# Turning a rounded numerical certificate into a proof: one S–O σ bond and one lone pair of the molecule H₂OS₂ (SMILES SOS) with its S1–O–S3–H5 dihedral at 30°

The molecule H₂OS₂ (SMILES SOS, with its heavy atoms numbered from the left), turned about its O–S3 bond so that the dihedral S1–O–S3–H5 is 30° (from 92°). Bond lengths in Å: O–S3 1.67. We keep 4 electrons in 3 atom-centred combinations of RHF/6-31G* orbitals, and freeze the other 38. They are 1 = sp(O→S3), 2 = sp(S3→O), 3 = p(O).

H = Σ h_pq E_pq + ½ Σ (pq|rs) (E_pq E_rs − δ_qr E_ps), where E_pq = a†_p↑ a_q↑ + a†_p↓ a_q↓. It is defined by these rounded integrals, in units of 10 millihartree, with h_pq = h_qp and (pq|rs) = (qp|rs) = (rs|pq). Any others are zero.
h11 = −291, h22 = −161, h33 = −250, h12 = −40, h13 = 1
(11|11) = 96, (11|22) = 44, (11|33) = 73, (22|22) = 54, (22|33) = 35, (33|33) = 76
(12|12) = 2, (13|13) = 7, (23|23) = 1
(11|12) = 2, (22|12) = 3, (33|12) = 1
(13|23) = 1

Proved bounds are rounded outwards, and the gaps between them come from the printed numbers. Means, estimates and other approximate numbers below are rounded one at a time, so a list of them can miss its exact total in the last digit, and one that shows as zero may just be small.

Let E be the lowest energy of 4 electrons with total spin 0. A numerical solver can find a sum of squares that nearly equals H − L, but its output is inexact, so it proves nothing as it stands. The aim is to repair it while giving up as little of L as possible. We keep very few digits here, so that the cost of each step shows.

## A trial state

H is small enough to diagonalize numerically, so we use the ground state and its energy to choose a short trial state, allowing up to nine configurations and 30 determinants in all. For an upper bound, mix these configurations, where |↑↓2⟩ means a†_1↑ a†_2↓ a†_3↑ a†_3↓ acting on the vacuum, and so on:
φ1 = |↑↓2⟩ − |↓↑2⟩
φ2 = |202⟩
φ3 = |022⟩
The determinant |↑↓2⟩ has the energy −291 − 161 − 2·250 + 76 + 44 + 2·73 + 2·35 − 7 − 1 = −624. By the Slater–Condon rules, the lower triangle of ⟨φi|H + 624|φj⟩ is
φ1: 4
φ2: −74, −8
φ3: −72, 2, 70
Take ψ = 39 φ1 + 50 φ2 + 20 φ3. Then ⟨ψ|H + 624|ψ⟩ = −382836 and ⟨ψ|ψ⟩ = 5942, so E ≤ −624 − 382836/5942 ≤ −688.42.

## The solver's answer

Let e_pqrs = E_pq E_rs − δ_qr E_ps, n_p = E_pp and T_pq = E_pq + E_qp, with numbers in place of subscripts, as in e1123, let N count the electrons, and let S² be the square of their total spin. P_pp = a_p↓ a_p↑ and P_pq = a_q↓ a_p↑ + a_p↓ a_q↑ remove singlet pairs. R_pq = (√2 a_q↑ a_p↑, a_q↓ a_p↑ + a_q↑ a_p↓, √2 a_q↓ a_p↓) removes a triplet pair. Products of vectors are summed over their components. We give the solver a small penalty, refined over three runs, that favours using fewer operators. Here we let the solver use only the P and R and their adjoints. The solver says that H − L ≈ Σ G_XY X†Y + Z, with L = −688.47, where
Z = (N − 4)(−64.7 + 19 n1 − 30.4 n2 + 42.1 n3 + 6.2 T12 + 0.7 T13 + 0.7 T23) + 6 S²
vanishes on the states in question. G should be positive semidefinite, which would make the first part a sum of squares. It has these blocks, shown by their lower triangles.

Block 1:
P11: 5.4
P22: 19.8, 72.8
P33: 0.3, 1.3, 0
P12: −8.6, −31.6, −0.5, 13.7
P13: 0.1, 0.4, 0, −0.2, 0
P23: −0.1, −0.5, 0, 0.2, 0, 0

Block 2:
P11†: 61.7
P22†: −17.8, 51.1
P33†: 6.7, −0.3, 0.8
P12†: 4.4, 28.4, 1.5, 19.5
P13†: −0.8, −0.4, −0.7, −0.2, 14
P23†: 0.1, −0.2, −0.7, −0.6, −2.1, 16.7

Block 3:
R12†: 25.2
R13†: −0.3, 1
R23†: 0.3, −3.1, 9.7

## What is wrong with it

First, the identity isn't exact. To find the error ε = H − L − Z − Σ G X†Y, put everything in normal order, using
P_pr†P_qs = e_pqrs + e_psrq, halved for each P with two equal indices
R_pr†R_qs = e_pqrs − e_psrq
The adjoints of P and R give the same two-electron terms, along with one-electron terms and constants from their commutators. An operator and its adjoint have the same mean in a real state, so we count them together. For example, here are a few coefficients in H, less those in Z and in each block that has them:
e1111: 48 − 14.5 − 2.7 − 30.85 = −0.05
e1133: 73 − 58.1 − 14 − 1 = −0.1
e1223: −0.4 + 1.2 − 0.6 = 0.2
e2222: 27 + 34.9 − 36.4 − 25.55 = −0.05
e2233: 35 − 8.7 − 16.7 − 9.7 = −0.1
Altogether,
ε = 0.27 + 0.2 E13 + 0.2 E23 + 0.1 E33 − 0.05 e1111 − 0.1 e1133 + 0.2 e1223 + 0.2 e1231 − 0.05 e2222 − 0.1 e2233

Second, an optimal G has eigenvalues at zero, and rounding pushes some of them below it. The blocks' lowest eigenvalues, rounded down and checked exactly, are −0.095, −0.062 and 0.006.

## The crudest repair

The mean of each E is at most 2 in size, and that of each e at most 4. Adding up the sizes of the coefficients gives ε ≥ 0.27 − 2·0.5 − 4·0.7 = −3.53. A block whose lowest eigenvalue is −η is at least −η Σ X†X, and each X†X is at most its largest eigenvalue:
block 1: Σ X†X ≤ 1 + 1 + 1 + 2 + 2 + 2 = 9
block 2: Σ X†X ≤ 1 + 1 + 1 + 2 + 2 + 2 = 9
So E ≥ −688.47 − 3.53 − 9·0.095 − 9·0.062 = −693.413.

## Using the number of pairs

That allows every term of ε to be as bad as the limits of 2 and 4 permit, all at once, although its mean in ψ is only about 0.02. A better way is to treat ε like a Hamiltonian. For a fixed number of particles it is a constant plus a sum over pairs, with its one-particle part shared among each particle's partners. So it is at least that constant, plus the number of singlet pairs times the lowest singlet eigenvalue of that two-particle matrix, and the same for triplets. Here the electrons form 3 singlet and 3 triplet pairs, and the 2 holes 1 and 0. With the eigenvalues rounded down,
by electrons, ε ≥ 0.27 − 3·0.243 − 3·0.134 = −0.861
by holes, ε ≥ −0.53 + 0.4 = −0.13

The same method applies to the sum of the terms −η Σ X†X, whose mean in ψ is about −0.52. By electrons, it is at least −0.558 − 3·0.19 + 3·0.124 = −0.756. By holes, it is at least −0.855 + 0.256 = −0.599. So E ≥ −688.47 − 0.13 − 0.599 = −689.199.

## Letting the pair blocks absorb the errors

An error only matters in the directions where G is nearly zero. Elsewhere G can absorb it for nothing. The blocks of P and R are themselves a two-particle matrix for electrons, and those of their adjoints are one for holes. So add ε, and the terms −η Σ X†X of all the other blocks, to one of these before taking its lowest eigenvalues.
With block 1, by electrons, the sum is at least −0.288 − 3·0.201 − 3·0.01 = −0.921.
With blocks 2 and 3, by holes, the sum is at least −1.385 + 0.97 = −0.415.
So E ≥ −688.47 − 0.415 = −688.885.
We try the remaining repairs only by holes.

## Raising only the cheap diagonal entries

Adding η to every diagonal entry of a block costs η times the mean of Σ X†X. It may be cheaper to raise only the entries that its negative directions need, and among those to prefer an X†X with a small mean in ψ.
In block 1 the means are about 0.42, 0.07, 1.00, 1.02, 1.35 and 0.65. Adding 0.06 for P11, 0.47 for P22, 0.09 for P33, 0.02 for P12, 0.03 for P13 and 0.05 for P23 makes it positive.
With these in place of the terms in η, the sum by holes is at least −1.35 + 0.796 = −0.554. So E ≥ −688.47 − 0.554 = −689.024.

## Writing out the squares instead

Another way to make a block positive is to write it as explicit squares. Complete the square on its largest diagonal entry, round the coefficients, and repeat until only rounding errors are left. Squares are positive however they are rounded, and what is left of the block joins ε.
block 1: 72.8|P22 + 0.27 P11 + 0.02 P33 − 0.43 P12 + 0.01 P13 − 0.01 P23|² + 0.24|P12 − 0.62 P11 + 0.53 P33 + 0.47 P13 − 0.47 P23|²
With no terms in η, the sum by holes is then at least −0.868536 + 0.684 = −0.184536. So E ≥ −688.47 − 0.184536 = −688.654536.

## What each repair costs

| repair | loss from L, in millihartree |
| --- | --- |
| adding up the sizes | 49.4 |
| counting pairs | 7.29 |
| absorbing the errors | 4.15 |
| raising only the cheap entries | 5.54 |
| writing out the squares | 1.85 |

## Result

So, rounding outwards, −688.66 ≤ E ≤ −688.42 is proved for this Hamiltonian. The window is 0.24 wide (about 2.4 millihartree). Diagonalizing in floating point gives E ≈ −688.47, which isn't part of the proof.

# The same method for the π electrons of dichlorosilylene with its Si–Cl3 bond stretched to 2.45 Å

Dichlorosilylene (Cl₂Si, SMILES Cl[Si]Cl, with its heavy atoms numbered from the left), with its Si–Cl3 bond stretched from 2.05 to 2.45 Å. We keep 4 electrons in 3 localized RHF/6-31G orbitals, and freeze the other 44. Filled in the mean field: 1 = p(Cl1), 2 = p(Cl3). Empty: 3 = p(Si).

H = Σ h_pq E_pq + ½ Σ (pq|rs) (E_pq E_rs − δ_qr E_ps), where E_pq = a†_p↑ a_q↑ + a†_p↓ a_q↓. It is defined by these rounded integrals, in units of 5 millihartree, with h_pq = h_qp and (pq|rs) = (qp|rs) = (rs|pq). Any others are zero.
h11 = −263, h22 = −249, h33 = −179, h12 = −1, h13 = 9, h23 = 6
(11|11) = 98, (11|22) = 30, (11|33) = 50, (22|22) = 100, (22|33) = 42, (33|33) = 71
(13|13) = 6, (23|23) = 3
(11|12) = −1, (11|13) = −14, (11|23) = 3, (22|12) = −1, (22|13) = 3, (22|23) = −11, (33|12) = 1, (33|13) = 6, (33|23) = 5
(12|13) = 1, (13|23) = 1

Let E be the lowest energy of 4 electrons with total spin 0.

## A trial state

H is small enough to diagonalize numerically, so we use the ground state and its energy to choose a short trial state, allowing up to nine configurations and 30 determinants in all. For an upper bound, mix these configurations, where |220⟩ means a†_1↑ a†_1↓ a†_2↑ a†_2↓ acting on the vacuum, and so on:
φ1 = |220⟩
φ2 = |022⟩
The determinant |220⟩ has the energy −2·263 − 2·249 + 98 + 100 + 4·30 = −706. By the Slater–Condon rules, the lower triangle of ⟨φi|H + 706|φj⟩ is
φ1: 0
φ2: 6, 183
Take ψ = 50 φ1 − 2 φ2. Then ⟨ψ|H + 706|ψ⟩ = −468 and ⟨ψ|ψ⟩ = 2504, so E ≤ −706 − 468/2504 ≤ −706.18.

## The solver's answer

S_pq = ½ a_p† σ a_q, with σ the Pauli matrices, is a spin vector. Here we let the solver use only one-electron operators and the adjoints of the P and R. The solver says that H − L ≈ Σ G_XY X†Y + Z, with L = −706.27, where
Z = (N − 4)(−148.6 + 48.5 n1 + 2.6 n2 + 38.9 n3 + 2.8 T12 − 2.9 T13 + 4.5 T23) + 2.9 S²
vanishes on the states in question. G should be positive semidefinite, which would make the first part a sum of squares. It has these blocks, shown by their lower triangles.

Block 1:
P11†: 7.7
P22†: 27.6, 98.9
P33†: 0.8, 2.7, 0.1
P12†: −0.7, −2.4, −0.1, 0.1
P13†: −1, −3.4, −0.1, 0.1, 0.1
P23†: −4.4, −15.8, −0.4, 0.4, 0.6, 2.5

Block 2:
n1: 0.3
E12: 0.3, 1.3
E13: −1.7, 1.6, 25.4
E21: −1.6, −3.3, 4, 11
n2: −0.3, −0.3, 1.9, 1.6, 0.3
E23: 0.1, 1.4, 3.9, −2.5, −0.1, 4.1
E31: −0.1, 0, 0.8, 0.2, 0.1, 0.1, 0
E32: 0, 0, 0.3, 0, 0, 0.1, 0, 0
n3: −0.2, −0.3, 1.2, 1.4, 0.2, 0, 0.1, 0, 0.2

Block 3:
S11: 1.9
S12: 1.2, 6.3
S13: 11.5, 2.9, 72.5
S21: 1.3, 14, −1.9, 31.8
S22: 0, 1, −0.9, 2.4, 0.2
S23: 0.4, −2.7, 4.3, −6.7, −0.6, 1.6
S31: −0.4, 0, −2.4, 0.4, 0.1, −0.2, 0.1
S32: −0.1, 0, −0.7, 0.1, 0, 0, 0, 0
S33: −1.5, 1.1, −10.6, 3.7, 0.4, −1.3, 0.4, 0.1, 1.9

## What is wrong with it

First, the identity isn't exact. To find the error ε = H − L − Z − Σ G X†Y, put everything in normal order, using
P_pr†P_qs = e_pqrs + e_psrq, halved for each P with two equal indices
E_qp†E_rs = e_pqrs + δ_qr E_ps
S_qp†S_rs = ¾ δ_qr E_ps − ¼ e_pqrs − ½ e_psrq
For example, here are a few coefficients in H, less those in Z and in each block that has them:
e1122: 30 − 49.65 − 0.1 + 0.6 + 19.05 = −0.1
e1123: 6 − 9 − 0.2 − 0.2 + 3.45 = 0.05
e1222: −2 − 5.6 + 4.8 − 2.6 + 5.1 = −0.3
e2233: 42 − 40.05 − 2.5 − 0.4 + 1 = 0.05
e3333: 35.5 − 36.725 − 0.05 − 0.2 + 1.425 = −0.05
Altogether,
ε = −0.23 + 0.175 E11 + 0.6 E12 − 0.4 E13 + 0.25 E22 + 0.2 E23 + 0.125 E33 − 0.05 e1111 + 0.15 e1112 + 0.05 e1113 − 0.1 e1122 + 0.05 e1123 − 0.1 e1133 − 0.05 e1213 + 0.025 e1221 − 0.3 e1222 + 0.05 e1223 + 0.15 e1231 + 0.1 e1232 − 0.3 e1233 − 0.1 e1322 + 0.05 e1323 + 0.05 e1331 − 0.05 e1332 + 0.1 e1333 − 0.025 e2222 − 0.1 e2223 + 0.05 e2233 + 0.1 e2323 + 0.1 e2332 − 0.05 e3333

Second, an optimal G has eigenvalues at zero, and rounding pushes some of them below it. The blocks' lowest eigenvalues, rounded down and checked exactly, are −0.096, −0.135 and −0.134.

## The crudest repair

Adding up the sizes of the coefficients gives ε ≥ −0.23 − 2·1.75 − 4·2.25 = −12.73. A block whose lowest eigenvalue is −η is at least −η Σ X†X, and each X†X is at most its largest eigenvalue:
block 1: Σ X†X ≤ 1 + 1 + 1 + 2 + 2 + 2 = 9
block 2: Σ X†X ≤ 4 + 2 + 2 + 2 + 4 + 2 + 2 + 2 + 4 = 24
block 3: Σ X†X ≤ 0.75 + 1.5 + 1.5 + 1.5 + 0.75 + 1.5 + 1.5 + 1.5 + 0.75 = 11.25
So E ≥ −706.27 − 12.73 − 9·0.096 − 24·0.135 − 11.25·0.134 = −724.6115.

## Using the number of pairs

That allows every term of ε to be as bad as the limits of 2 and 4 permit, all at once, although its mean in ψ is only about 0.02. A better way is to treat ε like a Hamiltonian. Here the electrons form 3 singlet and 3 triplet pairs, and the 2 holes 1 and 0. With the eigenvalues rounded down,
by electrons, ε ≥ −0.23 − 3·0.291 − 3·0.099 = −1.4
by holes, ε ≥ −0.33 − 0.101 = −0.431

The same method applies to the sum of the terms −η Σ X†X, whose mean in ψ is about −2.12. By electrons, it is at least −0.864 − 3·0.54 + 3·0.058 = −2.31. By holes, it is at least −1.62 − 0.594 = −2.214. So E ≥ −706.27 − 0.431 − 2.214 = −708.915.

## Letting the pair blocks absorb the errors

The blocks of P and R are themselves a two-particle matrix for electrons, and those of their adjoints are one for holes. So add ε, and the terms −η Σ X†X of all the other blocks, to one of these before taking its lowest eigenvalues.
With block 1, by holes, the sum is at least −1.95 − 0.426 = −2.376.
So E ≥ −706.27 − 2.376 = −708.646.

## Raising only the cheap diagonal entries

In block 2 the means are about 3.99, 0.00, 0.00, 0.00, 4.00, 0.00, 2.00, 2.00 and 0.01. Adding 0.02 for E12, 0.96 for E21, 0.02 for n2, 0.11 for E31, 0.05 for E32 and 0.46 for n3 makes it positive.
In block 3 the means are about 0.00, 0.00, 0.00, 0.00, 0.00, 0.00, 1.50, 1.50 and 0.00. Adding 0.14 for S11, 0.26 for S12, 0.17 for S22, 0.45 for S23, 0.05 for S31, 0.05 for S32 and 0.05 for S33 makes it positive.
With these in place of the terms in η, the sum by holes is at least −2.25 − 2.083 = −4.333. So E ≥ −706.27 − 4.333 = −710.603.

## Writing out the squares instead

block 2: 25.4|E13 − 0.07 n1 + 0.06 E12 + 0.16 E21 + 0.07 n2 + 0.15 E23 + 0.03 E31 + 0.01 E32 + 0.05 n3|² + 10.3|E21 − 0.13 n1 − 0.34 E12 + 0.13 n2 − 0.3 E23 + 0.01 E31 + 0.12 n3|² + 2.6|E23 − 0.01 n1 + 0.05 E12 + 0.01 n2 + 0.01 E31 + 0.02 E32 + 0.07 n3|²
block 3: 72.5|S13 + 0.16 S11 + 0.04 S12 − 0.03 S21 − 0.01 S22 + 0.06 S23 − 0.03 S31 − 0.01 S32 − 0.15 S33|² + 31.7|S21 + 0.05 S11 + 0.44 S12 + 0.07 S22 − 0.21 S23 + 0.01 S31 + 0.11 S33|²
With no terms in η, the sum by holes is then at least −0.42824 − 0.483 = −0.91124. So E ≥ −706.27 − 0.91124 = −707.18124.

## What each repair costs

| repair | loss from L, in millihartree |
| --- | --- |
| adding up the sizes | 91.7 |
| counting pairs | 13.2 |
| absorbing the errors | 11.9 |
| raising only the cheap entries | 21.7 |
| writing out the squares | 4.56 |

## Result

So, rounding outwards, −707.19 ≤ E ≤ −706.18 is proved for this Hamiltonian. The window is 1.01 wide (about 5.0 millihartree). Diagonalizing in floating point gives E ≈ −706.27, which isn't part of the proof.

# The same method for the π electrons of dichlorosilylene with its Si–Cl3 bond stretched to 5.30 Å

Dichlorosilylene (Cl₂Si, SMILES Cl[Si]Cl, with its heavy atoms numbered from the left), with its Si–Cl3 bond stretched from 2.05 to 5.30 Å. We keep 4 electrons in 3 localized RHF/6-31G orbitals, and freeze the other 44. Filled in the mean field: 1 = p(Cl1), 2 = p(Cl3). Empty: 3 = p(Si).

H = Σ h_pq E_pq + ½ Σ (pq|rs) (E_pq E_rs − δ_qr E_ps), where E_pq = a†_p↑ a_q↑ + a†_p↓ a_q↓. It is defined by these rounded integrals, in units of 5 millihartree, with h_pq = h_qp and (pq|rs) = (qp|rs) = (rs|pq). Any others are zero.
h11 = −254, h22 = −194, h33 = −159, h13 = 14
(11|11) = 98, (11|22) = 17, (11|33) = 51, (22|22) = 102, (22|33) = 19, (33|33) = 72
(13|13) = 7
(11|13) = −15, (22|13) = 1, (22|23) = −1, (33|13) = 6

Let E be the lowest energy of 4 electrons with total spin 0.

## A trial state

H is small enough to diagonalize numerically, so we use the ground state and its energy to choose a short trial state, allowing up to nine configurations and 30 determinants in all. For an upper bound, mix these configurations, where |2↑↓⟩ means a†_1↑ a†_1↓ a†_2↑ a†_3↓ acting on the vacuum, and so on:
φ1 = |220⟩
φ2 = |022⟩
φ3 = |2↑↓⟩ − |2↓↑⟩
The determinant |220⟩ has the energy −2·254 − 2·194 + 98 + 102 + 4·17 = −628. By the Slater–Condon rules, the lower triangle of ⟨φi|H + 628|φj⟩ is
φ1: 0
φ2: 7, 172
φ3: −2, 0, 26
Take ψ = 50 φ1 − 2 φ2 + 4 φ3. Then ⟨ψ|H + 628|ψ⟩ = −1096 and ⟨ψ|ψ⟩ = 2536, so E ≤ −628 − 1096/2536 ≤ −628.43.

## The solver's answer

Here we let the solver use only one-electron operators and the adjoints of the P and R. The solver says that H − L ≈ Σ G_XY X†Y + Z, with L = −628.44, where
Z = (N − 4)(−117.1 + 42 n1 − 22.4 n2 + 43.3 n3 + 0.3 T12 − 4.3 T13 − 0.9 T23) + 0.8 S²
vanishes on the states in question. G should be positive semidefinite, which would make the first part a sum of squares. It has these blocks, shown by their lower triangles.

Block 1:
P11†: 13.6
P22†: 0.2, 146.2
P33†: 0.6, 0.1, 0
P12†: −0.3, −0.4, 0, 0
P13†: −1.5, 0, −0.1, 0, 0.2
P23†: 0.1, −0.2, 0, 0, 0, 0

Block 2:
n1: 1.1
E12: 0.1, 0
E13: −5.1, −0.6, 24.4
E21: −0.2, −0.1, 0.6, 0.8
n2: −1.1, −0.1, 5.1, 0.2, 1.1
E23: −0.1, 0, 0.3, 0, 0.1, 0
E31: −0.2, 0, 1, 0.1, 0.2, 0, 0
E32: −0.2, 0, 0.9, 0, 0.2, 0, 0, 0
n3: 0.9, 0.1, −4.3, −0.1, −0.9, −0.1, −0.2, −0.2, 0.8

Block 3:
S11: 0.4
S12: −0.2, 0.1
S13: 5.4, −2.3, 73.1
S21: 0.1, 0, 0.9, 0
S22: 0, 0, 0.1, 0, 0.2
S23: 0, 0, 0.5, 0, 0.1, 0.1
S31: −0.2, 0.1, −2.9, 0, 0, 0, 0.1
S32: 0.1, 0, 1.2, 0, 0.1, 0.1, 0, 0.1
S33: −1.5, 0.7, −20.7, −0.2, −0.8, −0.8, 0.8, −0.7, 9.9

## What is wrong with it

First, the identity isn't exact.
For example, here are a few coefficients in H, less those in Z and in each block that has them:
e1133: 51 − 84.9 − 0.2 − 1.8 + 35.85 = −0.05
e1333: 12 + 8.6 + 0.2 + 9 − 29.85 = −0.05
e2222: 51 + 23 − 73.1 − 1.1 + 0.15 = −0.05
e2223: −2 + 1.8 + 0.4 − 0.6 + 0.3 = −0.1
e3333: 36 − 42.7 − 0.8 + 7.425 = −0.075
Altogether,
ε = −0.16 + 0.025 E11 + 0.1 E12 + 0.3 E13 + 0.1 E22 − 0.05 E23 + 0.075 E33 + 0.05 e1112 + 0.05 e1122 + 0.15 e1123 − 0.05 e1133 + 0.1 e1213 + 0.025 e1221 + 0.1 e1223 − 0.05 e1231 + 0.15 e1233 + 0.05 e1313 + 0.05 e1322 + 0.15 e1332 − 0.05 e1333 − 0.05 e2222 − 0.1 e2223 + 0.05 e2323 + 0.05 e2332 + 0.15 e2333 − 0.075 e3333

Second, an optimal G has eigenvalues at zero, and rounding pushes some of them below it. The blocks' lowest eigenvalues, rounded down and checked exactly, are −0.042, −0.115 and −0.086.

## The crudest repair

Adding up the sizes of the coefficients gives ε ≥ −0.16 − 2·0.65 − 4·1.5 = −7.46. A block whose lowest eigenvalue is −η is at least −η Σ X†X, and each X†X is at most its largest eigenvalue:
block 1: Σ X†X ≤ 1 + 1 + 1 + 2 + 2 + 2 = 9
block 2: Σ X†X ≤ 4 + 2 + 2 + 2 + 4 + 2 + 2 + 2 + 4 = 24
block 3: Σ X†X ≤ 0.75 + 1.5 + 1.5 + 1.5 + 0.75 + 1.5 + 1.5 + 1.5 + 0.75 = 11.25
So E ≥ −628.44 − 7.46 − 9·0.042 − 24·0.115 − 11.25·0.086 = −640.0055.

## Using the number of pairs

That allows every term of ε to be as bad as the limits of 2 and 4 permit, all at once, although its mean in ψ is only about 0.17. A better way is to treat ε like a Hamiltonian. Here the electrons form 3 singlet and 3 triplet pairs, and the 2 holes 1 and 0. With the eigenvalues rounded down,
by electrons, ε ≥ −0.16 − 3·0.211 − 3·0.084 = −1.045
by holes, ε ≥ −0.16 − 0.44 = −0.6

The same method applies to the sum of the terms −η Σ X†X, whose mean in ψ is about −1.68. By electrons, it is at least −0.378 − 3·0.46 − 3·0.002 = −1.764. By holes, it is at least −1.38 − 0.342 = −1.722. So E ≥ −628.44 − 0.6 − 1.722 = −630.762.

## Letting the pair blocks absorb the errors

The blocks of P and R are themselves a two-particle matrix for electrons, and those of their adjoints are one for holes. So add ε, and the terms −η Σ X†X of all the other blocks, to one of these before taking its lowest eigenvalues.
With block 1, by holes, the sum is at least −1.54 − 0.439 = −1.979.
So E ≥ −628.44 − 1.979 = −630.419.

## Raising only the cheap diagonal entries

In block 2 the means are about 3.99, 0.00, 0.00, 0.01, 3.96, 0.03, 1.98, 2.00 and 0.02. Adding 0.23 for E12, 0.14 for E23, 0.11 for E31, 0.09 for E32 and 0.24 for n3 makes it positive.
In block 3 the means are about 0.00, 0.00, 0.00, 0.01, 0.01, 0.00, 1.49, 1.48 and 0.01. Adding 0.1 for S11, 0.11 for S12, 0.23 for S21, 0.07 for S22, 0.11 for S23, 0.06 for S31 and 0.04 for S32 makes it positive.
With these in place of the terms in η, the sum by holes is at least −1.12 − 0.842 = −1.962. So E ≥ −628.44 − 1.962 = −630.402.

## Writing out the squares instead

block 2: 24.4|E13 − 0.21 n1 − 0.02 E12 + 0.02 E21 + 0.21 n2 + 0.01 E23 + 0.04 E31 + 0.04 E32 − 0.18 n3|² + 0.79|E21 − 0.12 n1 − 0.11 E12 + 0.12 n2 − 0.01 E23 + 0.1 E31 − 0.02 E32 − 0.02 n3|²
block 3: 73.1|S13 + 0.07 S11 − 0.03 S12 + 0.01 S21 + 0.01 S23 − 0.04 S31 + 0.02 S32 − 0.28 S33|² + 4.17|S33 − 0.02 S11 + 0.02 S12 − 0.19 S22 − 0.14 S23 − 0.07 S32|²
With no terms in η, the sum by holes is then at least −0.123504 − 0.269 = −0.392504. So E ≥ −628.44 − 0.392504 = −628.832504.

## What each repair costs

| repair | loss from L, in millihartree |
| --- | --- |
| adding up the sizes | 57.8 |
| counting pairs | 11.6 |
| absorbing the errors | 9.90 |
| raising only the cheap entries | 9.81 |
| writing out the squares | 1.96 |

## Result

So, rounding outwards, −628.84 ≤ E ≤ −628.43 is proved for this Hamiltonian. The window is 0.41 wide (about 2.0 millihartree). Diagonalizing in floating point gives E ≈ −628.44, which isn't part of the proof.